Frustrating spins 7/2 on a tetrahedron with a dangling site

All 5 sites have spin s = 7/2. H = Σ J Sᵢ·Sⱼ over 7 bonds:
J = 1 on 1–2, 1–3, 1–4
J = −1 on 4–5
J = x on 2–3, 2–4, 3–4
As x rises from 0, bound the first point x* at which the ground state's total spin changes.

Bounds are rounded outwards (lower ones down, upper ones up), and the intercepts and slopes of the states' lines are rounded up. Percentages come from the printed bounds.

Write H = A + xB. For x ≤ 0, Lieb–Mattis applies to the sublattices {1} and {2,3,4,5}, of spins 7/2 and 4×7/2 = 14, so S = 21/2. Let E be the lowest energy with S = 21/2, and F that of the other 17 sectors. Certified diagonalization (0.1 s) gives, at x = 0:
S | multiplets | energy ≥ | slope ⟨B⟩ ≤
13/2 | 264 | −44.084 | 18.615
15/2 | 236 | −46.169 | 23.060
17/2 | 200 | −48.218 | 27.564
19/2 | 160 | −50.234 | 32.118
21/2 | 120 | −52.219 | 36.718
23/2 | 84 | −44.053 | 36.696
25/2 | 56 | −34.979 | 36.684
27/2 | 35 | −24.980 | 36.681
The 10 sectors left out have energy ≥ −41.960.

Split B into solvable pieces, with S(…) summing spins:
  0.5 S(2,3,4)² ≥ 0.5×(1/2)×(3/2) = 0.375
Subtract the squares' s(s+1) terms, 1.5×15.75 = 23.625. So B ≥ 0.375 − 23.625 = −23.25. By Weyl, F ≥ −50.234 − 23.25x while E's state at x = 0 gives E ≤ −52.218 + 36.718x, so x* ≥ 1.984/59.968 ≥ 0.0330.

E and F are concave, so they lie above their chords and below their states' lines ⟨A⟩ + x⟨B⟩. The spin holds while one of E's lines is under F's chords, and has changed once one of F's lines is under E's chords. A coarse scan first finds the spin changed at x = 0.5, so start there.
x = 0.5: E ≥ −33.873 with line −52.196 + 36.648x, and F ≥ −37.691 (S = 9/2) with line −37.402 − 0.576x.
  −52.218 + 36.718x minus F's chord is −1.984 at 0 and 3.832 at 0.5, so x* ≥ 0.5×1.984/5.816 ≥ 0.17.
  −37.402 − 0.576x minus E's chord is 14.817 at 0 and −3.817 at 0.5, so x* ≤ 0.5×14.817/18.634 ≤ 0.40.
x = 0.3: E ≥ −41.208 with line −52.214 + 36.691x, and F ≥ −40.973 (S = 19/2) with line −49.873 + 29.67x.
  [0, 0.3] is safe: at worst, at 0.3, −41.206 < −40.973.
  −52.214 + 36.691x minus F's chord is −0.2337 at 0.3 and 3.8225 at 0.5, so x* ≥ 0.3 + 0.2×0.2337/4.0562 ≥ 0.311.
  −49.873 + 29.67x minus E's chord is 0.236 at 0.3 and −1.165 at 0.5, so x* ≤ 0.3 + 0.2×0.236/1.401 ≤ 0.334.
x = 0.35: E ≥ −39.3729 with line −52.2117 + 36.6827x, and F ≥ −39.4984 (S = 19/2) with line −49.758 + 29.3135x.
  −52.2117 + 36.6827x minus F's chord is −0.23389 at 0.3 and 0.125645 at 0.35, so x* ≥ 0.3 + 0.05×0.23389/0.359535 ≥ 0.3325.
  −49.758 + 29.3135x minus E's chord is 0.24405 at 0.3 and −0.125375 at 0.35, so x* ≤ 0.3 + 0.05×0.24405/0.369425 ≤ 0.3331.

So 0.3325 ≤ x* ≤ 0.3331. The width is 0.18% of the lower end, and Weyl's bound reached 9.9% of that end. To first order in x, S = 19/2 would cross at (−50.234 + 52.219)/(36.718 − 32.118) ≈ 0.432. Classical spins start to cant near 0.333. Further diagonalization finds a ground state with S = 19/2 at x = 0.334; S = 9/2 at x = 0.5; S = 7/2 at x = 1; S = 5/2 at x = 1.5; S = 3/2 at x = 2 and 3; S = 1/2 at x = 5 and 10.